The magnetization curve of a spin-½ Heisenberg strip with four sites, one square, three pentagons and one pendant spin per cell

Each cell n ∈ ℤ has spins aₙ, bₙ, cₙ and dₙ of length ½ (ħ = 1), and

H = H₀ − h Sᶻ_total, with H₀ = Σₙ [aₙ·bₙ + aₙ·dₙ + aₙ·aₙ₊₁ + cₙ·aₙ₊₁ + cₙ·cₙ₊₁ + dₙ·cₙ₊₁].

Bound M, the ground state's Sᶻ per cell, for h ≥ 0.

Bounds on energies, M and h are rounded outwards (lower ones down, upper ones up). Widths come from the printed bounds.

Let e(h) be the ground-state energy per cell. At h = 2.1, the translates of

K = 0.4 a₁·b₁ + 0.6 a₂·b₂ + a₁·d₁ + a₁·a₂ + c₁·a₂ + c₁·c₂ + d₁·c₂ − 1.3 aᶻ₁ − 0.8 aᶻ₂ − 0.9 bᶻ₁ − 1.2 bᶻ₂ − 0.8 cᶻ₁ − 1.3 cᶻ₂ − 2.1 dᶻ₁

add up to H. The lowest sectors of K begin at −3.128 for total Sᶻ = ½ (35 states), −3.847 for 3/2 (21), −3.805 for 5/2 (7) and −2.7 for 7/2 (1). So e(2.1) ≥ −3.847.

Below, L ≤ e comes in the same way from clusters of up to eleven spins, with optimized weights. These are separate certificates, which are not printed, and L(2.1) = −3.594 improves on the bound from K. A matrix-product state with ⟨H₀⟩ ≤ ε and magnetization m (both rounded safely) gives e ≤ U = ε − hm, rounded up. Reversing all spins shows that M ≥ 0 for h > 0. A ground state at h is a trial state at h′, so (h′ − h)M ≤ U(h) − L(h′), and the best h′ on each side gives the last column. A cluster certificate proves M = 2 for h > 3.877.

h | ε | m | U | L | proved M
0 | −1.9116 | 0 | −1.9116 | −2.068 | within ±0.51
0.3 | −1.904 | 0.0257 | −1.9117 | −2.095 | 0 to 0.84
0.6 | −1.7192 | 0.5 | −2.0192 | −2.216 | 0 to 1.04
0.9 | −1.3392 | 1 | −2.2392 | −2.41 | 0.24 to 1.13
1.2 | −1.3392 | 1 | −2.5392 | −2.673 | 0.53 to 1.18
1.5 | −1.3392 | 1 | −2.8392 | −2.963 | 0.71 to 1.26
1.8 | −1.1613 | 1.1012 | −3.1434 | −3.262 | 0.81 to 1.37
2.1 | −0.8961 | 1.2382 | −3.4963 | −3.594 | 0.91 to 1.46
2.4 | −0.6523 | 1.3466 | −3.8841 | −3.978 | 1.03 to 1.54
2.7 | −0.3811 | 1.453 | −4.3042 | −4.376 | 1.18 to 1.65
3 | −0.0897 | 1.5553 | −4.7556 | −4.807 | 1.29 to 1.72
3.3 | 0.2104 | 1.6506 | −5.2365 | −5.294 | 1.43 to 1.78
3.6 | 0.5693 | 1.7544 | −5.7465 | −5.793 | 1.56 to 1.85
3.9 | 1.5 | 2 | −6.3 | −6.3 | 2

The trial states stay at m ≈ 1 (1/2 of saturation) from h = 0.9 to 1.5, but with U − L up to 0.1708 there, M is held only loosely. The trial state at h = 0.9 has, averaged over n, ⟨aᶻₙ⟩ = 0.002, ⟨bᶻₙ⟩ = 0.465, ⟨cᶻₙ⟩ = 0.086, ⟨dᶻₙ⟩ = 0.447, ⟨aₙ·bₙ⟩ = −0.144, ⟨aₙ·dₙ⟩ = −0.124, ⟨aₙ·aₙ₊₁⟩ = −0.292, ⟨cₙ·aₙ₊₁⟩ = −0.419, ⟨cₙ·cₙ₊₁⟩ = −0.293 and ⟨dₙ·cₙ₊₁⟩ = −0.068.

At h = 1.2, the rows 0.6 and 2.1 give (−2.216 + 2.5392)/0.6 ≤ M ≤ (−2.5392 + 3.594)/0.9. That interval depends on the cluster (a run of sites in the order a₁, b₁, c₁, d₁, a₂, …) as follows. The row a₁…c₂ beats the −3.847 of K on the same cluster, because K has simple weights in place of the optimal ones.

best of up to three clusters of each length, by the sum of both L | L(0.6) | L(2.1) | M(1.2) | width, as a part of saturation | time
a₁…c₂ | −2.453 | −3.844 | 0.14 to 1.45 | 66% | 0.1 s
a₁…d₂ | −2.424 | −3.842 | 0.19 to 1.45 | 63% | 0.3 s
c₁…c₃ | −2.274 | −3.755 | 0.44 to 1.36 | 46% | 0.5 s
c₁…d₃ | −2.266 | −3.75 | 0.45 to 1.35 | 45% | 1 s
first table (up to 11 spins) | −2.216 | −3.594 | 0.53 to 1.18 | 33% | 2 s

The rounded table can't prove an exactly flat plateau, but it limits how wide one can be. A state of magnetization M has ⟨H₀⟩ ≥ L + hM for every row of the first table. To be a ground state it must lie at or below every trial energy, which is possible only between the fields listed here for chosen values of M.

M | ⟨H₀⟩ ≥ | lowest h | highest h
0 | −2.068 | 0 | (−1.7192 + 2.068)/0.5 ≤ 0.70
1 | −1.462 | (−1.462 + 1.7192)/(1 − 0.5) ≥ 0.51 | (−0.6523 + 1.462)/(1.3466 − 1) ≤ 2.34